Delsarte–Yudin bounds for 17 quaternionic lines on ℍP² with the inverse-cube repulsion 1/r³

N = 17 lines in quaternionic 3-space act as classical particles. Unit vectors x and y have the distance r = √(1 − |⟨x,y⟩|²). The energy E sums 1/r³ over all 136 pairs, and E₀ is its minimum.

Bounds are rounded outwards (lower ones down, upper ones up). Gaps come from the printed bounds.

With t = |⟨x,y⟩|², a pair has f(t) = 1/(1 − t)^(3/2). The zonal polynomials of ℍP² are P₁ = (3t − 1)/2, P₂ = (28t² − 21t + 3)/10, P₃ = (30t³ − 36t² + 12t − 1)/5, P₄ = (99t⁴ − 165t³ + 90t² − 18t + 1)/7, … By the addition theorem, each structure factor S_k = 1 + (2/17) Σ_pairs P_k(t) is a sum of squares. For h = Σ c_k P_k,
E = 144.5 c₀ − 8.5 h(1) + Σ_pairs (f − h) + 8.5 Σ_(k≥1) c_k S_k,
so E₀ ≥ 144.5 c₀ − 8.5 h(1) if h ≤ f and c₁, c₂, … ≥ 0.

Where should h touch f? The uniform moments are ⟨t^j⟩ = 1/3, 1/7, 1/14, … If S₁ to S_m vanished, a particle's 16 partners would have Σ t^j = 17⟨t^j⟩ − 1 = 14/3, 10/7, 3/14, … up to j = m. Rule m, the Gauss or Radau quadrature for these sums, puts w partners at each root t of a polynomial. As f's derivatives are nonnegative, its Hermite interpolant there is an h ≤ f. Each has c_k ≥ 0, and proves E₀ ≥ 8.5 Σ w f. The last column is the rule's own 1 + Σ w P_(m+1)(t), which no real configuration can make negative. All entries are calculated from the unrounded t and w.
m | polynomial | t (w) | f(t) | lower bound | S_(m+1)
1 | 24t − 7 | 7/24 (16) | 1.677 | 228.12 | −0.19
2 | t(49t − 15) | 0 (0.76), 0.306 (15.24) | 1.000, 1.730 | 230.607 | 1.3
At m = 3, 28t² + 84t − 27 has a root outside (0, 1). Rule 2 has S₄ = 1.2, S₅ = 0.70, S₆ = 1.1, S₇ = 1.0, S₈ = 0.98, and nothing negative up to k = 14, so by duality those degrees add nothing.

For an explicit h of degree 2, round the nodes to 0, 0.3, 0.3 (doubled where h is tangent). Calculated unrounded and shown to 5 decimals, f's divided differences are
order 0: 1, 1.70747, 1.70747
order 1: 2.35823, 3.65886
order 2: 4.33544
h = 1 + 2.35823t + 4.33544t(t − 0.3)
= 1 + 1.0576t + 4.33544t²
= 1.97188 + 2.87279 P₁ + 1.54837 P₂.
Here f − h = t(t − 0.3)² f⁽³⁾(ξ)/6 ≥ 0, h(1) = 6.39304 and E₀ ≥ 230.59.

The best of 1000 numerical descents has, numerically, 2 kinds of site (11 + 6). Its pairs lie at t = 0 (×6), 4/15 (×55), 1/3 (×75), where f = 1.000, 1.592, 1.837. Its verified energy gives 230.607 ≤ E₀ ≤ 231.365. Random positions average 310.86, so the correlation energy (the amount that the upper bound saves) is 79.50. Relative to the correlation energy, the gap is 4.1% at degree 1 and 0.95% at 2.

Of the remaining gap of 0.758, Σ (f − h) supplies 40.7% (all shares are uncertified, and from unrounded values). Here the trial's pairs are assigned to the relaxed optimum's nearest shell in t:
r | partners, relaxed | partners, trial | share of gap
0.833 | 15.2 | 15.29 | 40.7%
1.000 | 0.76 | 0.71 | under 0.1%
The S_k supply 59.3%. Forbidding P_k at degree 2 adds the last column to the relative gap. A 0 means zero within the solvers' tolerance.
k | c_k | relaxed S_k | trial S_k | share of gap | loss
1 | 2.90 | 0 | 0 | 0% | 119%
2 | 1.58 | 0 | 0.033 | 59.3% | 3.1%

No slack term can exceed the gap, so a ground state has every r ≥ 0.62 (by interval bounds on the last f − h; the trial's least is 0.816) and S₁ ≤ 0.758/(8.5c₁) ≤ 0.031.